Bounds without integrals for a cosh-type well in two-dimensional hyperbolic space

(a) A particle in two-dimensional hyperbolic space of curvature −1 has H = −∇² + V with V = 2 cosh⁴r + (1/4) cosh²r (ħ²/2m = 1), where r is the distance from a fixed point. E₀ is its lowest energy. Enclose E₀ between the extremes of local energies.
(b) As in (a), with V = 2 cosh⁴r + 2 cosh²r.
(c) As in (a), with V = 2 cosh⁴r + 4 cosh²r.

Bounds are rounded outwards (lower ones down, upper ones up). Gaps and percentages come from the rounded numbers as printed.

(a) The ground state has no node, so work among radial states. Here ∇²ψ = ψ″ + ψ′ coth r, with weight sinh r. Put y = sech²r ∈ (0, 1], so that y′ = −2y tanh r, tanh²r = 1 − y and V = 2/y² + 1/(4y).

The positive function φ = exp(−∫W dr) has the local energy U = Hφ/φ = V + div W − W², where div W = W′ + W coth r. Barta's inequality gives E₀ ≥ inf U. If φ has finite energy, its energy is an average of U, so E₀ ≤ sup U too.

With W = (a/y + b) tanh r, U = (2 − a²)/y² + (a² − 2ab + 3a + 1/4)/y + 2ab − b² − a + b + (b² + b)y, and inf U is largest near a = 1.41 and b = 1.53. For W = (7/(5y) + 8/5) tanh r,
  div W = 21/(5y) + 1/5 + 8y/5 and W² = 49/(25y²) + 63/(25y) − 48/25 − 64y/25
  U = 1/(25y²) + 193/(100y) + 53/25 + 104y/25
  y²(U − 196/25) = 1/25 + 193y/100 − 143y²/25 + 104y³/25 = (104/25)y(y − 11/16)² + (1/25 − 29y/800) ≥ 0
so E₀ ≥ 196/25 = 7.84.

The same form can make sup U small instead. For W = (42/(25y) + 63/50) tanh r,
  div W = 126/(25y) − 21/50 + 63y/50 and W² = 1764/(625y²) + 882/(625y) − 1323/500 − 3969y/2500
  U = −514/(625y²) + 9697/(2500y) + 1113/500 + 7119y/2500
  y²(813/100 − U) = 514/625 − 9697y/2500 + 738y²/125 − 7119y³/2500 = (1 − y)[(7119/2500)(y − 849/1582)² + 719/316400] ≥ 0
so E₀ ≤ 813/100 = 8.13. Here W → ∞ as r → ∞, so φ is normalizable.

So 7.840 ≤ E₀ ≤ 8.130, a gap of 5.0% of the zero-point energy (5.82). Numerically (uncertified) E₀ ≈ 8.0719. On the same scale the lower bound misses it by 4.0%, and the upper by 1.0%.

(b) Put y = sech²r ∈ (0, 1], so that y′ = −2y tanh r, tanh²r = 1 − y and V = 2/y² + 2/y.

With W = (a/y + b) tanh r, U = (2 − a²)/y² + (a² − 2ab + 3a + 2)/y + 2ab − b² − a + b + (b² + b)y, and inf U is largest near a = 1.41 and b = 1.84. For W = (7/(5y) + 9/5) tanh r,
  div W = 21/(5y) + 2/5 + 9y/5 and W² = 49/(25y²) + 77/(25y) − 9/5 − 81y/25
  U = 1/(25y²) + 78/(25y) + 11/5 + 126y/25
  y²(U − 509/50) = 1/25 + 78y/25 − 399y²/50 + 126y³/25 = (126/25)y(y − 19/24)² + (1/25 − 31y/800) ≥ 0
so E₀ ≥ 509/50 = 10.18.

The same form can make sup U small instead. For W = (11/(6y) + 17/12) tanh r,
  div W = 11/(2y) − 5/12 + 17y/12 and W² = 121/(36y²) + 11/(6y) − 51/16 − 289y/144
  U = −49/(36y²) + 17/(3y) + 133/48 + 493y/144
  y²(21/2 − U) = 49/36 − 17y/3 + 371y²/48 − 493y³/144 = (1 − y)[(493/144)(y − 310/493)² + 11/1479] ≥ 0
so E₀ ≤ 21/2 = 10.5. Here W → ∞ as r → ∞, so φ is normalizable.

With W = (a/y + b + ky) tanh r, U = (2 − a²)/y² + (a² − 2ab + 3a + 2)/y + 2ab − 2ak − b² − a + b + (2ak + b² − 2bk + b − k)y + (2bk − k² + 3k)y² + k²y³, and inf U is largest near a = 1.41, b = 2.34 and k = −0.556. For W = (7/(5y) + 47/20 − 11y/20) tanh r,
  div W = 21/(5y) + 19/20 + 29y/10 − 33y²/20 and W² = 49/(25y²) + 231/(50y) − 1039/400 − 2627y/400 + 231y²/80 − 121y³/400
  U = 1/(25y²) + 79/(50y) + 1419/400 + 3787y/400 − 363y²/80 + 121y³/400
  y²(U − 5611/540) = 1/25 + 79y/50 − 73907y²/10800 + 3787y³/400 − 363y⁴/80 + 121y⁵/400 = (y − 2/3)²[(1 − y)[y(2299/600 − 121y/400) + 13/1200] + 7/90] + 1/1620 ≥ 0
so E₀ ≥ 5611/540 > 10.390.

So 10.390 ≤ E₀ ≤ 10.500, a gap of 1.7% of the zero-point energy (6.43). Numerically (uncertified) E₀ ≈ 10.4344. On the same scale the lower bounds 10.180 and 10.390 miss it by 4.0% and 0.69%, and the upper by 1.0%.

(c) Put y = sech²r ∈ (0, 1], so that y′ = −2y tanh r, tanh²r = 1 − y and V = 2/y² + 4/y.

With W = (a/y + b) tanh r, U = (2 − a²)/y² + (a² − 2ab + 3a + 4)/y + 2ab − b² − a + b + (b² + b)y, and inf U is largest near a = 1.41 and b = 2.16. For W = (11/(8y) + 9/4) tanh r,
  div W = 33/(8y) + 7/8 + 9y/4 and W² = 121/(64y²) + 275/(64y) − 9/8 − 81y/16
  U = 7/(64y²) + 245/(64y) + 2 + 117y/16
  y²(U − 409/32) = 7/64 + 245y/64 − 345y²/32 + 117y³/16 = (y − 3/4)²(3/16 + 117y/16) + (1/256)(1 − y) ≥ 0
so E₀ ≥ 409/32 > 12.78.

The same form can make sup U small instead. For W = (19/(10y) + 5/3) tanh r,
  div W = 57/(10y) − 7/30 + 5y/3 and W² = 361/(100y²) + 817/(300y) − 32/9 − 25y/9
  U = −161/(100y²) + 2093/(300y) + 299/90 + 40y/9
  y²(263/20 − U) = 161/100 − 2093y/300 + 1769y²/180 − 40y³/9 = (y − 3/5)²(3211/720 − 40y/9) + (5/144)(y − 9/25)² ≥ 0
so E₀ ≤ 263/20 = 13.15. Here W → ∞ as r → ∞, so φ is normalizable.

So 12.78 ≤ E₀ ≤ 13.15, a gap of 5.2% of the zero-point energy (7.08). Numerically (uncertified) E₀ ≈ 13.075. On the same scale the lower bound misses it by 4.2%, and the upper by 1.1%.